Adding strictly correlated electrons to 8 sites of a square lattice

A finite lattice model has any number of electrons, at most one per site. The sites are A (2,0), B (0,1), C (1,1), D (2,1), E (3,1), F (0,2), G (2,2), H (3,2):

      A
  B C D E
  F   G H

The Coulomb pair energy 100/r is rounded to w = 100, 71, 50, 45, 35, 33, 32 at squared distances r² = 1, 2, 4, 5, 8, 9, 10. For 0 ≤ x ≤ 1 the mean occupations are ρ = A 0.2, B 0.5, C 0.6, D 0.4, E x, F x, G 0.6, H 0.5. A plan is a mixture of configurations (lists of occupied sites) with these means, and V(x) is the least mean repulsion of any plan.

The pair energies are
   B   C   D   E   F   G   H
A 45  71 100  71  35  50  45
B    100  50  33 100  45  32
C        100  50  71  71  45
D            100  45 100  71
E                 32  71 100
F                     50  33
G                        100

Lower bounds. For a potential u on the sites, let c be the least of repulsion minus summed u over the 256 configurations. Averaging over a plan gives V(x) ≥ c + Σ u_i ρ_i(x), a line of slope u_E + u_F. Each u below is optimal at the stated x, and a configuration that attains c is in brackets.
1. At x = 0, u = (121, 145, 197, 176, 121, 120, 187, 145) has c = 140 − 453 = −313 (ABG) and Σuρ = 470 + 241x, so V ≥ 157 + 241x.
2. At x = 1, u = (227, 278, 318, 318, 279, 254, 305, 278) has c = 532 − 1343 = −811 (ABEFG) and Σuρ = 824.4 + 533x, so V ≥ 13.4 + 533x.
3. Lines 1 and 2 cross at x ≈ 0.49, where u = (182, 178, 237, 247, 185, 153, 229, 187) has c = 315 − 774 = −459 (ABEG) and Σuρ = 597.3 + 338x, so V ≥ 138.3 + 338x.
4. Lines 1 and 3 cross at x ≈ 0.19, where u = (151, 175, 227, 206, 151, 150, 217, 175) has c = 140 − 543 = −403 (ABG) and Σuρ = 554 + 301x, so V ≥ 151 + 301x.
5. Lines 2 and 3 cross at x ≈ 0.64, where u = (218, 239, 273, 299, 265, 214, 281, 267) has c = 315 − 1003 = −688 (ABEG) and Σuρ = 748.6 + 479x, so V ≥ 60.6 + 479x.
6. Lines 3 and 4 cross at x ≈ 0.34, where u = (161, 178, 237, 226, 164, 153, 229, 187) has c = 317 − 755 = −438 (ABGH) and Σuρ = 584.7 + 317x, so V ≥ 146.7 + 317x.
7. Lines 3 and 5 cross at x ≈ 0.55, where u = (182, 203, 237, 263, 229, 178, 245, 231) has c = 315 − 859 = −544 (ABEG) and Σuρ = 647.8 + 407x, so V ≥ 103.8 + 407x.
8. Lines 2 and 5 cross at x ≈ 0.87, where u = (227, 242, 282, 310, 271, 217, 289, 270) has c = 532 − 1246 = −714 (ABEFG) and Σuρ = 768 + 488x, so V ≥ 54 + 488x.
9. Lines 4 and 6 cross at x ≈ 0.27, where u = (151, 178, 227, 206, 154, 153, 219, 177) has c = 317 − 725 = −408 (ABGH) and Σuρ = 557.7 + 307x, so V ≥ 149.7 + 307x.
10. Lines 5 and 8 cross at x ≈ 0.73, where u = (224, 242, 279, 304, 268, 217, 286, 270) has c = 532 − 1237 = −705 (ABEFG) and Σuρ = 761.4 + 485x, so V ≥ 56.4 + 485x.
11. Lines 2 and 8 cross at x ≈ 0.90, where u = (227, 278, 318, 318, 278, 253, 304, 277) has c = 532 − 1340 = −808 (ABEFG) and Σuρ = 823.3 + 531x, so V ≥ 15.3 + 531x.
12. Lines 4 and 9 cross at x ≈ 0.22, where u = (151, 177, 227, 206, 153, 152, 219, 177) has c = 317 − 724 = −407 (ABGH) and Σuρ = 557.2 + 305x, so V ≥ 150.2 + 305x.

Upper bounds. At both ends, and wherever the highest line changes, a plan attains it:
x = 0: 0.4 BDH + 0.2 ACG + 0.2 CG + 0.1 BCG + 0.1 CGH costs 0.4·153 + 0.2·192 + 0.2·71 + 0.1·216 + 0.1·216 = 157.
Lines 1 and 4, x = 6/60 = 0.1: 0.3 BDH + 0.2 ACG + 0.1 BCG + 0.1 BDG + 0.1 CEG + 0.1 CFH + 0.1 CGH costs 0.3·153 + 0.2·192 + 0.1·216 + 0.1·195 + 0.1·192 + 0.1·149 + 0.1·216 = 181.1.
Lines 4 and 12, x = 0.8/4 = 0.2: 0.2 ACFH + 0.2 BDG + 0.2 BDH + 0.2 CEG + 0.1 BCG + 0.1 CGH costs 0.2·300 + 0.2·195 + 0.2·153 + 0.2·192 + 0.1·216 + 0.1·216 = 211.2.
Lines 12 and 9, x = 0.5/2 = 0.25: 0.25 BDG + 0.25 CEG + 0.2 ACFH + 0.15 BDH + 0.1 BCGH + 0.05 CFH costs 0.25·195 + 0.25·192 + 0.2·300 + 0.15·153 + 0.1·393 + 0.05·149 = 226.45.
Lines 9 and 6, x = 3/10 = 0.3: 0.2 ACFH + 0.2 BDG + 0.2 BDH + 0.2 CEG + 0.1 BCGH + 0.1 CEFG costs 0.2·300 + 0.2·195 + 0.2·153 + 0.2·192 + 0.1·393 + 0.1·345 = 241.8.
Lines 6 and 3, x = 8.4/21 = 0.4: 0.2 BDH + 0.2 CEFG + 0.1 ABGH + 0.1 ACFH + 0.1 BCEG + 0.1 BDG + 0.1 CDFH + 0.1 CEG costs 0.2·153 + 0.2·345 + 0.1·317 + 0.1·300 + 0.1·370 + 0.1·195 + 0.1·365 + 0.1·192 = 273.5.
Lines 3 and 7, x = 34.5/69 = 0.5: 0.3 CEFG + 0.2 BDH + 0.2 CDFH + 0.1 ABEG + 0.1 ABGH + 0.1 BCEG costs 0.3·345 + 0.2·153 + 0.2·365 + 0.1·315 + 0.1·317 + 0.1·370 = 307.3.
Lines 7 and 5, x = 43.2/72 = 0.6: 0.2 ABEG + 0.2 CDFH + 0.2 CEFG + 0.1 BCEG + 0.1 BDFH + 0.1 BDGH + 0.1 CEFH costs 0.2·315 + 0.2·365 + 0.2·345 + 0.1·370 + 0.1·331 + 0.1·398 + 0.1·331 = 348.
Lines 5 and 10, x = 4.2/6 = 0.7: 0.3 CEFG + 0.2 BDEFH + 0.2 CDFH + 0.1 ABEG + 0.1 ABGH + 0.1 BCEG costs 0.3·345 + 0.2·596 + 0.2·365 + 0.1·315 + 0.1·317 + 0.1·370 = 395.9.
Lines 10 and 8, x = 2.4/3 = 0.8: 0.3 BDEFH + 0.3 CEFG + 0.1 ABEG + 0.1 ACFGH + 0.1 BCEG + 0.1 CDFH costs 0.3·596 + 0.3·345 + 0.1·315 + 0.1·571 + 0.1·370 + 0.1·365 = 444.4.
Lines 8 and 11, x = 38.7/43 = 0.9: 0.4 BDEFH + 0.3 CEFG + 0.1 ACEFG + 0.1 ACFGH + 0.1 BCEG costs 0.4·596 + 0.3·345 + 0.1·572 + 0.1·571 + 0.1·370 = 493.2.
Lines 11 and 2, x = 1.9/2 = 0.95: 0.4 BDEFH + 0.3 CEFG + 0.15 ACEFG + 0.05 ACFGH + 0.05 BCEFG + 0.05 BCEGH costs 0.4·596 + 0.3·345 + 0.15·572 + 0.05·571 + 0.05·623 + 0.05·647 = 519.75.
x = 1: 0.4 BDEFH + 0.2 ACEFG + 0.2 CEFG + 0.1 BCEFG + 0.1 CEFGH costs 0.4·596 + 0.2·572 + 0.2·345 + 0.1·623 + 0.1·623 = 546.4.
Mixing neighbouring plans attains it in between, so V is exact throughout. Its greatest sag below its end-to-end chord is 44.4, and relative to that the largest gap was 65% with 2 lines, 28% with 3 or 4, 7.9% with 5 or 6, 2.9% with 7, 0.70% with 8, 0.45% with 9, 0.22% with 10 and 0.15% with 11.

At a kink two potentials are optimal, so their difference stops a combination of counts n from fluctuating:
x | slope | in every optimal plan
0.1 | 241 → 301 | n(ABCDEFGH) = 3
0.2 | 301 → 305 | n(BEFGH) = 2
0.25 | 305 → 307 | n(BEF) = 1
0.3 | 307 → 317 | 2n(D) + n(ACEGH) = 3
0.4 | 317 → 338 | n(ADE) = 1
0.5 | 338 → 407 | 44n(EH) + 25n(BF) + 16n(DG) = 85, and also n(BF) = 1
0.6 | 407 → 479 | n(ABCDEFGH) = 4
0.7 | 479 → 485 | 6n(AC) + 5n(DG) + 3n(BEFH) = 17, and also n(ABCF) = 2
0.8 | 485 → 488 | 2n(D) + n(ACEG) = 3
0.9 | 488 → 531 | 36n(BCF) + 15n(G) + 8n(D) + 7n(EH) = 94, and also n(BCF) = 2
0.95 | 531 → 533 | n(EFGH) = 3
For any bias b between 407 and 479, V(x) − bx is least at x = 0.6. Of the slope's overall rise of 292, the kinks where the total number is sharp carry 60 at x = 0.1 (three electrons) and 72 at x = 0.6 (four electrons).